Is there a complete gap above band 1 of a face-centred cubic lattice with space group F4̄3m?

An atom in the infinite continuum has H = −∇² + V with

V = −12 cos x cos y cos z − 6 (sin 3x sin y sin z + cyclic).

Lengths are in units of a/2π and energies of (2πħ/a)²/2m, for a cube of side a. Reciprocal vectors G = (h, j, l) have integer entries that are all even or all odd, and |G|² = h² + j² + l². Bound Δ = min E₂(k) − max E₁(k), over the whole Brillouin zone of the primitive cell. “+ cyclic” adds the two images, under x → y → z → x, of all the terms before it in its sum.

Bounds are rounded outwards (lower ones down, upper ones up), and squared distances are rounded up. Percentages and bounds on Δ come from the printed numbers, unless marked “before rounding” or “by slope”.

Term by term V ≥ −(12×1 + 6×3) = −30, and subdividing the cell proves V ≥ v = −18.1. Treated as separate oscillators (uncertified), the wells give Δ ≈ 3.1.

well at (in units of π) | per primitive cell | V | curvatures κ | quanta √(2κ) | lowest level
(1/2, 1/2, 3/2) | 1 | −18.0 | 66.0, 66.0, 66.0 | 11.5, 11.5, 11.5 | −0.8
(0.18, 0.18, 0.18) | 4 | −12.4 | 17.1, 31.0, 31.0 | 5.85, 7.87, 7.87 | −1.6
(0, 0, 0) | 1 | −12.0 | 12.0, 12.0, 12.0 | 4.90, 4.90, 4.90 | −4.7
(0.26, 0.26, 0.74) | 4 | −2.3 | 1.30, 1.30, 52.0 | 1.61, 1.61, 10.2 | 4.4

Symmetry and time reversal leave 1/48 of the zone, a polyhedron with corners Γ = (0, 0, 0), L = (1/2, 1/2, 1/2), X = (1, 0, 0), U = (1, 1/4, 1/4), K = (3/4, 3/4, 0) and W = (1, 1/2, 0), where |k|² ≤ 5/4. Plane waves up to a cutoff give upper bounds. On the rest H(k) ≥ d(G) = (|G| − |k|max)² − 18.1. If every d exceeds −3, subtracting Σ V|G⟩⟨G|V/(d + 3) over them (Schur) gives a lower matrix, whose levels below −3 are lower bounds at every k. Where a coarse search puts the edges, the two matrices give:

G² up to | waves | least d | E₁ at W | E₂ at X
8 | 27 | (√11 − 1.12)² − 18.1 ≈ −13.3 | ≤ −4.48, no lower bound | ≤ −0.82, no lower bound
16 | 65 | (√19 − 1.12)² − 18.1 ≈ −7.6 | ≤ −5.34, no lower bound | ≤ −2.31, no lower bound
27 | 169 | (√32 − 1.12)² − 18.1 ≈ 2.5 | [−5.673, −5.575] | [−3.94, −2.98]
40 | 283 | (√43 − 1.12)² − 18.1 ≈ 11.5 | [−5.605, −5.594] | [−3.30, −3.15]
56 | 459 | (√59 − 1.12)² − 18.1 ≈ 24.9 | [−5.59894, −5.59838] | [−3.224, −3.206]

With 459 waves, the symmetry points and corners show that Δ ≤ −3.2 + 5.6 = 2.4:

k | levels for V = 0 | E₁ | E₂
Γ | 0, 3 (×8) | [−5.63, −5.62] | [−3.19, −3.17]
L | 3/4 (×2) | [−5.61, −5.60] | [−3.22, −3.19]
X | 1 (×2) | [−5.60, −5.59] | [−3.23, −3.20]
W | 5/4 (×4) | [−5.60, −5.59] | [−3.23, −3.20]
U | 9/8 (×3) | [−5.60, −5.59] | [−3.23, −3.20]

In between, use that H(k) − |k|² is affine in k. Cut the domain into eight cells and freeze the lowest state of each centre. Its energy is at least E₁ and convex in k, so the corners prove E₁ ≤ −5.28:

corners (worst 6 cells) | top Ritz value there
Γ, L, U, (1/2, 1/4, 0) | −5.28, −5.44, −5.33, −5.57
Γ, X, (1/2, 1/8, 1/8), (1/2, 1/4, 0) | −5.37, −5.33, −5.60, −5.58
Γ, L, (3/8, 3/8, 0), (1/2, 1/4, 0) | −5.42, −5.38, −5.58, −5.57
(1/2, 1/4, 0), L, K, W | −5.49, −5.43, −5.51, −5.48
(1/2, 1/4, 0), L, U, W | −5.49, −5.43, −5.51, −5.48
(3/8, 3/8, 0), L, K, (1/2, 1/4, 0) | −5.56, −5.46, −5.45, −5.54

For E₂, cut the domain afresh, and in each cell add to the lower matrix a large multiple of the projector on the centre's lowest state. That has rank one, so the least eigenvalue μ is still at most E₂. For any point c, μ − |k − c|² is concave in k, so its least value at the corners bounds the whole cell. With rounded entries this gives E₂ ≥ −3.50:

corners (worst 6 cells) | μ there | c | squared distance to c | least difference
Γ, L, K, (1/2, 1/4, 0) | −3.19, −3.23, −3.23, −3.21 | (0.39, 0.39, 0.01) | 0.31, 0.27, 0.26, 0.04 | −3.50
Γ, X, (1/2, 1/8, 1/8), (1/2, 1/4, 0) | −3.19, −3.26, −3.21, −3.21 | (0.53, 0, 0) | 0.29, 0.23, 0.04, 0.07 | −3.49
Γ, L, (1/2, 1/8, 1/8), (1/2, 1/4, 0) | −3.19, −3.23, −3.21, −3.21 | (0.26, 0.26, 0.26) | 0.21, 0.18, 0.10, 0.13 | −3.41
(1/2, 1/4, 0), L, K, W | −3.21, −3.22, −3.23, −3.23 | (0.72, 0.47, 0.21) | 0.15, 0.14, 0.13, 0.13 | −3.36
(1/2, 1/4, 0), L, U, W | −3.21, −3.22, −3.23, −3.23 | (0.72, 0.47, 0.22) | 0.15, 0.13, 0.13, 0.13 | −3.36
(1/2, 1/8, 1/8), L, U, (1/2, 1/4, 0) | −3.21, −3.22, −3.24, −3.21 | (0.7, 0.34, 0.28) | 0.12, 0.12, 0.10, 0.13 | −3.34

Conversely, E₁ ≥ −5.59894 at W and E₂ ≤ −3.206 at X, so Δ ≤ 2.39294. The slack is the distance to that, as a share of its size. Now bisect the worst cell repeatedly, each half keeping its parent's bound if that is better. Here the corner values and distances aren't rounded. For comparison, the last column uses only that √(E + 18.1) has slope at most 1 in k, with at least as many cells.

cells | max E₁ ≤ | min E₂ ≥ | Δ ≥ | slack | time | Δ ≥, by slope
3 + 3 | −5.02 | −3.53 | 1.49 | 38% | 2.2 s | −9.09
8 + 8 | −5.28 | −3.49 | 1.79 | 25% | 7.3 s | −6.32
40 + 40 | −5.50 | −3.29 | 2.21 | 7.6% | 36 s | −2.19
200 + 200 | −5.576 | −3.237 | 2.339 | 2.3% | 170 s | −0.10
800 + 800 | −5.591 | −3.226 | 2.365 | 1.2% | 690 s | 0.84

So 2.365 ≤ Δ ≤ 2.39294, and the gap is complete. Before rounding, the cutoff's uncertainty in the two levels behind the upper bound makes up 68% of this interval. The cells that could still hold the edges are too spread out to locate them. The oscillator estimate is about 1.3 times the gap.

The same proof at other depths gives:

V scaled by | max E₁ | min E₂ | Δ
0.25 | [0.11, 0.13] | [0.74, 0.75] | [0.61, 0.64]
0.5 | [−1.55, −1.53] | [0.02, 0.04] | [1.55, 1.59]
0.75 | [−3.50, −3.47] | [−1.28, −1.26] | [2.19, 2.24]
1 | [−5.59894, −5.591] | [−3.226, −3.206] | [2.365, 2.39294]